Boundary terms in a cluster bound for the pair-hopping model on a chain with four-rings and four sites per cell at n = 1

Spin-½ electrons move on an infinite one-dimensional lattice with sites A, B, C and D in each cell. Each cell's bonds, with the far end's cell offset in brackets, are of four types:
  α: A–D, C–D
  β: B–D
  γ: A–B(1), B–C(1)
  δ: B–B(1)
Coordination numbers are 2 for A and C, 5 for B, and 3 for D.

  H = Σ_bonds [−t T_ij − W P_ij],

with T_ij = Σ_σ (c†_iσ c_jσ + h.c.) and P_ij = c†_i↑ c†_i↓ c_j↓ c_j↑ + h.c. Here t = 1 and W = −1. There is n = 1 electron per site, and e is the ground-state energy per site.

Take the cluster A0 B0 C0 D0 B1 C1, with sites numbered 1 to 6 in that order. Sites are named by position, so B1 is site B of cell 1. Which equalities between the means of equivalent operators raise its lower bound on e most, once the weights of H's own terms are optimized?

Bounds are rounded outwards (lower ones down, upper ones up). Gaps and percentages come from the printed numbers.

Averaging a ground state over the lattice's symmetries keeps its energy and gives equivalent terms equal means. The equivalent sites are A ~ C. So if a cluster operator h has the same total coefficient, for each type of term, as one cell of H, then 4e = ⟨h⟩, which is at least the lowest level λ of h over all sectors of particle number and Sᶻ. Particle–hole symmetry makes a chemical potential unnecessary. A cluster's means refer to the lowest state of h, or to a mixture if there are several. The cluster has the bonds α 14 34, β 24, γ 15 26, δ 25. Equal weights give
  h = −(T_14 + T_15 + T_24 + T_25 + T_26 + T_34) + (P_14 + P_15 + P_24 + P_25 + P_26 + P_34),
and e ≥ −1.5532. The largest sector has 400 states. Some of the means that should agree are (uncertified)
  T_14 0.893, T_34 1.541;
  P_14 0.025, P_34 0.227;
  T_15 1.280, T_26 1.541;
  P_15 0.100, P_26 0.227.
The optimized weights round to
  h = −1.33 T_14 − 0.67 T_34 − T_24 − 1.2 T_15 − 0.8 T_26 − T_25 + 1.18 P_14 + 0.82 P_34 + P_24 + 0.97 P_15 + 1.03 P_26 + P_25.
With 0, 1, 2, … electrons the lowest levels are about 0.00, −2.39, −4.41, −5.01, −5.79, −5.95, −6.060, −5.95, −5.79, −5.01, −4.41, −2.39, 0.00. The proved minimum gives e ≥ −6.0598/4 ≥ −1.5150.

Upper bounds come from trial states. Uncorrelated sites, filled at random, have energy 0. A Hartree–Fock state with no appreciable local spins and about equal densities on equivalent sites gives e ≤ −1.2432. Matrix-product states of bond dimension 16, 40 and 100 give e ≤ −1.2451, −1.2810 and −1.2921. A gap is the distance from a lower bound to −1.2921, relative to the energy 1.2921 gained over the uncorrelated sites.

If operators F and G are equivalent in the lattice, a multiple of F − G may be added to h, and the best one forces ⟨F⟩ = ⟨G⟩. We write q_i = n_i − 1, S_i for the spin at i, X_ij = Σ_σ (c†_iσ c_jσ + h.c.)(n_i,−σ − ½), Y_ij = Σ_σ (c†_iσ c_jσ + h.c.)(n_i,−σ − n_j,−σ)², S_ij = ½ c†_i σ c_j + h.c. (σ being the Pauli matrices) and R_kij = c†_k↑ c†_k↓ (c_i↓ c_j↑ + c_j↓ c_i↑) + h.c. For the five types of operator whose means disagree most, among simple ones on up to three orbitals, imposing just the most violated relation gives
  q_4 T_12 − q_4 T_23, with mean 0.220: e ≥ −1.5039;
  q_5 T_12 − q_2 T_56, with mean 0.181: e ≥ −1.5039;
  q_1 T_23 − q_3 T_12, with mean 0.181: e ≥ −1.5083;
  Y_26 − Y_15, with mean 0.176: e ≥ −1.5026;
  R_412 − R_423, with mean 0.174: e ≥ −1.5070.
Each step below makes such trials and keeps the best, reoptimizing all coefficients. An arrow is a translation, and ~ another symmetry.
step | F | G | their sites | ⟨F⟩, ⟨G⟩ before | both after | lower bound | its rise as a share of the starting gap
1 | Y_26 | Y_15 | B0 C1 ~ A0 B1 | 0.868, 0.692 | 0.629 | −1.5026 | 5.6%
2 | R_412 | R_423 | D0 A0 B0 ~ D0 B0 C0 | 0.343, 0.123 | 0.300 | −1.4934 | 4.1%
3 | q_5 T_12 | q_2 T_56 | B1 A0 B0 ~ B0 B1 C1 | 0.127, −0.034 | 0.133 | −1.4886 | 2.2%
4 | X_23 | X_21 | B0 C0 ~ B0 A0 | 0.054, −0.150 | −0.075 | −1.4820 | 3.0%
5 | q_2 q_6 | q_1 q_5 | B0 C1 ~ A0 B1 | −0.236, −0.313 | −0.274 | −1.4785 | 1.6%
6 | Y_34 | Y_14 | C0 D0 ~ A0 D0 | 0.771, 0.684 | 0.728 | −1.4754 | 1.4%
7 | q_2² T_15 | q_5² T_26 | B0 A0 B1 ~ B1 B0 C1 | 0.620, 0.545 | 0.585 | −1.4737 | 0.8%
8 | q_3² | q_1² | C0 ~ A0 | 0.578, 0.500 | 0.504 | −1.4729 | 0.4%
9 | q_2² T_14 | q_2² T_34 | B0 A0 D0 ~ B0 C0 D0 | 0.650, 0.608 | 0.629 | −1.4714 | 0.7%
10 | q_5² q_6² | q_1² q_2² | B1 C1 ~ A0 B0 | 0.322, 0.278 | 0.278 | −1.4703 | 0.5%
11 | S_6·S_12 | S_1·S_56 | C1 A0 B0 ~ A0 B1 C1 | 0.165, 0.130 | 0.145 | −1.4694 | 0.4%
12 | P_56 | P_23 | B1 C1 → B0 C0 | 0.031, −0.001 | 0.016 | −1.4689 | 0.2%
13 | X_56 | X_21 | B1 C1 ~ B0 A0 | −0.030, −0.056 | −0.054 | −1.4684 | 0.2%
14 | X_32 | X_65 | C0 B0 → C1 B1 | −0.048, −0.105 | −0.079 | −1.4680 | 0.2%
15 | S_2·S_56 | S_5·S_12 | B0 B1 C1 ~ B1 A0 B0 | −0.172, −0.190 | −0.185 | −1.4677 | 0.1%

At step 5 the largest mismatch, 0.093 between q_3² T_14 and q_1² T_34, would have gained 0.0003, against 0.0035 for the one kept.

Optimizing the weights of H's terms imposes 4 relations and gives −1.5150. Whole families add to that:
family | more relations | lower bound | share of that gap closed
+ q_k T_ij | 4 | −1.4922 | 10%
+ Y_ij | 2 | −1.4988 | 7.3%
+ R_kij | 4 | −1.5011 | 6.2%
+ q_k² T_ij | 7 | −1.5026 | 5.6%
+ S_i·S_j | 4 | −1.5030 | 5.4%
+ q_i² q_j² | 4 | −1.5037 | 5.1%
+ S_k·S_ij | 4 | −1.5037 | 5.1%
+ X_ij | 5 | −1.5048 | 4.6%
+ q_k² S_i·S_j | 11 | −1.5061 | 4.0%
+ q_i q_j | 4 | −1.5064 | 3.9%
+ q_i² | 3 | −1.5088 | 2.8%
+ P_ij | 2 | −1.5128 | 1.0%
+ the families on up to two orbitals together | 24 | −1.4713 | 20%
+ the families on up to three orbitals together | 54 | −1.4642 | 23%
The first eight families' largest mismatches at the optimized weights are q_4 T_12 0.050 against q_4 T_23 −0.170; Y_26 0.868 against Y_15 0.692; R_412 0.356 against R_423 0.182; q_3² T_14 0.716 against q_1² T_34 0.547; S_1·S_5 −0.136 against S_2·S_6 −0.190; q_2² q_6² 0.448 against q_1² q_5² 0.316; S_6·S_12 0.202 against S_1·S_56 0.129; X_56 −0.029 against X_21 −0.104.
The last row took 2 s from a warm start, and the 15 chosen relations reach 93% of its gain over their starting point.

The gap 0.1721 of the best bound splits among the terms of H by the difference of their uncertified means:
term | coefficient per site | mean in the bound | in the best trial state | part of the gap
T_ij on α bonds | −0.5 | 1.101 | 1.074 | 0.014
P_ij on α bonds | 0.5 | 0.053 | 0.022 | −0.016
T_ij on β bonds | −0.25 | 0.638 | 0.625 | 0.003
P_ij on β bonds | 0.25 | −0.050 | −0.016 | 0.009
T_ij on γ bonds | −0.5 | 1.112 | 0.954 | 0.079
P_ij on γ bonds | 0.5 | 0.024 | 0.011 | −0.007
T_ij on δ bonds | −0.25 | 0.840 | 0.520 | 0.080
P_ij on δ bonds | 0.25 | −0.057 | −0.018 | 0.010

Result: −1.4642 ≤ e ≤ −1.2921, a gap of 13%. The lower bound comes from adding the families on up to three orbitals together, by a separate certificate that is not shown. The best mean-field energy found, −1.2432, is too high by 0.0489 to 0.2210.